Moment bounds for a linear bridge between formally t₂g¹ and t₂g⁴ ions

The cluster has eight orbitals and nine electrons, with model parameters in eV:
- ion A: orbitals xz, yz and xy at ε = −0.6, with xz and yz raised by 1; U = 5, J = 0.8
- ligand L: orbitals x and y at ε = 0; no interaction
- ion B: orbitals xz, yz and xy at ε = −12.4, with xz and yz raised by 1; U = 5, J = 0.8
Each atom has Σ εᵢnᵢ + U Σ nᵢ↑nᵢ↓, plus Kanamori's (U − 5J/2)nᵢnⱼ − 2J Sᵢ·Sⱼ + J(c†ᵢ↑c†ᵢ↓cⱼ↓cⱼ↑ + h.c.) for each pair of its orbitals. The hopping −t Σσ (c†ᵢσ cⱼσ + h.c.) has t = 0.6 for A(xz)–L(x), A(yz)–L(y), B(xz)–L(x) and B(yz)–L(y).

E(S) is this finite model's lowest energy with total spin S, measured from −28.6 eV, the rounded minimum without hopping. Do high-degree operators on single atoms or bilinears between atoms give the better lower bound?

Bounds are rounded outwards (lower ones down, upper ones up, after a tiny safety margin that can shift even round values). Gaps and percentages come from the printed numbers, and those marked ≤ are rounded up.

Writing n(s) for n electrons with spin s, the interacting atoms have these lowest energies at and near their fillings:
- A: 0(0) at 0; 1(1/2) at −0.6; 2(0) at 3.4; 2(1) at 2.4
- B: 3(1/2) at −25.481; 3(3/2) at −27.4; 4(0) at −26.4; 4(1) at −28; 5(1/2) at −25

Without hopping, a lowest state has 1(1/2) on A, 4(0) on L and 4(1) on B, at −0.6 − 28. With it, numerical eigenvectors give E(1/2) ≤ −0.62714, E(3/2) ≤ −0.63372, E(5/2) ≤ 2.7251 and E(7/2) ≤ 8.6001. For certified lower bounds we minimize ⟨H⟩ over symmetric moments that make ⟨X†Y⟩ positive semidefinite for X and Y in one list for the whole cluster, in a state annihilated by Σnᵢ − 9 and by the total Sᶻ − S and S⁺. The list always has 1, c, c† and the bilinears within each atom.

One route adds the bilinears between atoms, which gives the D, Q and G conditions. The other makes each interacting atom's density matrix positive, and adds the spin-½ parts of its cubic operators c†cc and quintic ones c†c†ccc, with adjoints, in which just one orbital, a hopping one, appears an odd number of times. For example, with A's orbitals numbered in order, the commutator of c₁↑ with that atom's energy is 0.4c₁↑ + 5n₁↓c₁↑ + 2.6n₂↑c₁↑ + 3.4n₂↓c₁↑ − 0.8S⁻₂c₁↓ + 0.8c†₁↓c₂↓c₂↑ + 2.6n₃↑c₁↑ + 3.4n₃↓c₁↑ − 0.8S⁻₃c₁↓ + 0.8c†₁↓c₃↓c₃↑. Spin dressing adds Sᶻc↑ + S⁻c↓, with an ion's spin and another atom's hopping electron.

constraints | moments for each S | seconds | E(1/2) ≥ | E(3/2) ≥ | gap/|E(3/2)|
atomic density matrices | 232, 232 | 0.3 | −0.765 | −0.735 | 16%
those + cubic | 386, 386 | 0.7 | −0.6638 | −0.6369 | 0.50%
those + cubic + quintic | 1792, 1792 | 11 | −0.6572 | −0.6354 | 0.27%
DQG | 366, 366 | 0.7 | −0.6318 | −0.6348 | 0.17%
DQG + atomic density matrices | 442, 442 | 0.9 | −0.6315 | −0.6348 | 0.17%
both routes | 1946, 1946 | 12 | −0.6288 | −0.63378 | ≤0.01%
both + spin dressing | 2312, 2312 | 23 | −0.6283 | −0.63377 | ≤0.01%

For the quartet, which hopping takes down to −0.634 eV, the atomic route leaves 1.6 times the gap that DQG does. The trial states put the doublet 6.58 meV above the quartet, and the table proves at least 5.42 meV. These are some uncertified optimal moments for S = 3/2, each rounded on its own, where a hop is Σσ (c†c + h.c.).

mean of | first row | with cubic | DQG | last row | trial state, symmetrized
electrons in A(xz) | 0.118 | 0.057 | 0.056 | 0.056 | 0.056
electrons in A(xy) | 1.000 | 1.000 | 1.000 | 1.000 | 1.000
electrons in L(x) | 1.882 | 1.911 | 1.912 | 1.913 | 1.913
electrons in B(xz) | 1.002 | 1.032 | 1.032 | 1.032 | 1.032
electrons in B(xy) | 1.995 | 2.000 | 1.999 | 2.000 | 2.000
spin squared on A | 1.023 | 0.865 | 0.862 | 0.861 | 0.861
spin squared on B | 2.000 | 1.919 | 1.917 | 1.919 | 1.919
hop A(xz)–L(x) | 0.718 | 0.645 | 0.638 | 0.638 | 0.637
hop L(x)–B(xz) | 0.502 | 0.358 | 0.359 | 0.356 | 0.356
spin product of A and B | 0.402 | 0.487 | 0.499 | 0.498 | 0.498

Scaling every hopping changes the comparison as follows.

S | factor | E(S) ≤ | with cubic | gap | DQG | gap
1/2 | 0.25 | −0.042150 | −0.04313 | 2.3% | −0.042212 | 0.15%
1/2 | 0.5 | −0.16586 | −0.1713 | 3.3% | −0.16646 | 0.36%
1/2 | 2 | −2.1594 | −2.383 | 10% | −2.1815 | 1.0%
1/2 | 4 | −6.5413 | −7.360 | 13% | −6.6031 | 0.94%
3/2 | 0.25 | −0.042185 | −0.042198 | ≤0.04% | −0.042194 | ≤0.03%
3/2 | 0.5 | −0.16638 | −0.16659 | 0.13% | −0.16650 | 0.072%
3/2 | 2 | −2.2154 | −2.2451 | 1.3% | −2.2211 | 0.26%
3/2 | 4 | −6.8060 | −6.9002 | 1.4% | −6.8173 | 0.17%